Is Seidl's plan optimal for four particles with a Gaussian repulsion?

On a continuous line, the unit cells from x = 0 to 12 have constant densities ρ = A 0.15, B 0.25, C 0.45, D 0.5, E 0.45, F 0.3, G 0.15, H 0.15, J 0.25, K 0.4, L 0.5, M 0.45. Pairs at distance d repel with w = exp(−d²/12.25). V is the least mean repulsion of any plan, a joint distribution of the 4 positions with density ρ.

Bounds on V are rounded outwards (lower ones down, upper ones up), and percentages come from the printed numbers. Numbers after “at least” are rounded down, and those after “within” up, as is the constant κ.

With ∫xρ = 25.45 and ∫x²ρ ≈ 211.633, the mean d² of a pair is at most (2/3)(211.633 − 647.703/4) ≈ 33.14, which would need a fixed centre of mass. As w is falling and convex in d², V ≥ 0.401.

The running totals of ρ are 0.15, 0.4, 0.85, 1.35, 1.8, 2.1, 2.25, 2.4, 2.65, 3.05, 3.55, 4. Seidl's plan puts particles where they reach t, t + 1, t + 2 and t + 3, for t uniform in (0, 1), moving linearly through
t | positions | repulsion, at the unrounded positions
0 | 0, 3.3, 5.67, 9.88 | 1.382
0.05 | 0.33, 3.4, 5.83, 10 | 1.437
0.1 | 0.67, 3.5, 6, 10.1 | 1.501
0.15 | 1, 3.6, 6.33, 10.2 | 1.542
0.25 | 1.4, 3.8, 7, 10.4 | 1.555
0.35 | 1.8, 4, 7.67, 10.6 | 1.593
0.4 | 2, 4.11, 8, 10.7 | 1.621
0.55 | 2.33, 4.44, 8.6, 11 | 1.637
0.65 | 2.56, 4.67, 9, 11.22 | 1.645
0.8 | 2.89, 5, 9.38, 11.56 | 1.647
0.85 | 3, 5.17, 9.5, 11.67 | 1.645
1 | 3.3, 5.67, 9.88, 12 | 1.630
Integrating over t gives V ≤ 1.595190. The plan would be optimal if w were convex in d, but w is concave below d ≈ 2.47. The tangent at d = 3.93 stays under w down to 0, and using it on that stretch makes w convex and gives V ≥ 1.468524. The two differ because neighbours come within 2.12.

A plan on cell centres becomes a continuous one, with the same distances, when all particles slide together across their cells. This one gives V ≤ 1.620:
probability | cells | d | repulsion, rounded
0.05 | ADFL | 3, 5, 10, 2, 7, 5 | 0.480 + 0.130 + 0.0003 + 0.721 + 0.018 + 0.130 ≈ 1.479
0.05 | ADGL | 3, 6, 10, 3, 7, 4 | 0.480 + 0.053 + 0.0003 + 0.480 + 0.018 + 0.271 ≈ 1.302
0.05 | AEFL | 4, 5, 10, 1, 6, 5 | 0.271 + 0.130 + 0.0003 + 0.922 + 0.053 + 0.130 ≈ 1.506
0.1 | BDGL | 2, 5, 9, 3, 7, 4 | 0.721 + 0.130 + 0.001 + 0.480 + 0.018 + 0.271 = 1.621
0.15 | BEHL | 3, 6, 9, 3, 6, 3 | 0.480 + 0.053 + 0.001 + 0.480 + 0.053 + 0.480 = 1.547
0.15 | CEJM | 2, 6, 9, 4, 7, 3 | 0.721 + 0.053 + 0.001 + 0.271 + 0.018 + 0.480 = 1.544
0.1 | CEKL | 2, 7, 8, 5, 6, 1 | 0.721 + 0.018 + 0.005 + 0.130 + 0.053 + 0.922 = 1.849
0.2 | CFKM | 3, 7, 9, 4, 6, 2 | 0.480 + 0.018 + 0.001 + 0.271 + 0.053 + 0.721 = 1.544
0.1 | DDJM | 0, 5, 8, 5, 8, 3 | 1.000 + 0.130 + 0.005 + 0.130 + 0.005 + 0.480 = 1.750
0.05 | DDKK | 0, 6, 6, 6, 6, 0 | 1.000 + 0.053 + 0.053 + 0.053 + 0.053 + 1.000 = 2.212

For a lower bound, take any plan and round each coordinate up or down at random, independently and without bias, to a mesh of spacing h. That adds a variance of h²/6 on average, so if w″ ≤ κ the repulsion rises by at most κh²/6 for each pair, or κh² in all. Here w″ peaks at d² = 18.375, and κ = 0.0729 suffices. Whatever the plan, each cell's weight goes equally to its ends, giving node occupations m. So for any potential u on the nodes, the rounded plan costs at least the mesh bound, Σmu + min(repulsion − Σu), minimized over all their configurations. For h = 1, with an optimal u rounded:
x = 0, 1, 2, 3, 4, 5, 6, 7, 8, 9, 10, 11, 12: m = 0.075, 0.2, 0.35, 0.475, 0.475, 0.375, 0.225, 0.15, 0.2, 0.325, 0.45, 0.475, 0.225; u = 0, 0.287, 0.603, 0.88, 0.952, 0.924, 0.926, 0.769, 0.696, 0.724, 0.722, 0.524, 0.247
Rounded down, Σmu is 2.8127 and the minimum is −1.2310, with particles at 2, 5, 9 and 12.

Finer meshes, with upper bounds from sliding plans across cells of side h (the best of which stands for V in gap/V), give
h | nodes | mesh bound | κh², rounded up | V ≥ | V ≤ | gap/V | time
1 | 13 | 1.581 | 0.073 | 1.508 | 1.620 | 7.1% | 0.02 s
1/2 | 25 | 1.5850 | 0.0183 | 1.5667 | 1.5947 | 1.8% | 0.03 s
1/4 | 49 | 1.5859 | 0.0046 | 1.5813 | 1.5887 | 0.47% | 0.2 s
1/8 | 97 | 1.58635 | 0.00114 | 1.58521 | 1.58693 | 0.11% | 3 s

In the finest mesh plan, particles can coincide, and the centre of mass has variance 0.57, against 0.73 in Seidl's. A particle's mean distance to its nearest neighbour, by its cell, is (uncertified)
cell | A | B | C | D | E | F | G | H | J | K | L | M
Seidl's plan | 2.95 | 2.35 | 2.11 | 2.39 | 2.12 | 2.30 | 2.85 | 3.04 | 2.45 | 2.43 | 3.22 | 2.20
mesh plan | 3.14 | 2.56 | 2.49 | 1.46 | 2.26 | 2.52 | 2.67 | 3.13 | 2.69 | 1.55 | 3.32 | 2.54

The best of these bounds are 1.58521 ≤ V ≤ 1.58693, so Seidl's plan is too high by at least 0.52%. Changing the range in w = exp(−d²/s), and taking the better of the mesh h = 1/8 and the bounds from Seidl's plan:
s | V ≥ | V ≤ | Seidl's plan | which is
1 | 0.01155 | 0.01156 | 0.01156 | optimal, as the tangent at d = 1.13 leaves w unchanged at all its distances
4 | 0.5104 | 0.5117 | 0.5117 | within 0.26%, but not proved optimal
30.25 | 2.7802 | 2.7812 | 2.8442 | too high by at least 2.2%
110.25 | 4.5811 | 4.5817 | 4.6399 | too high by at least 1.2%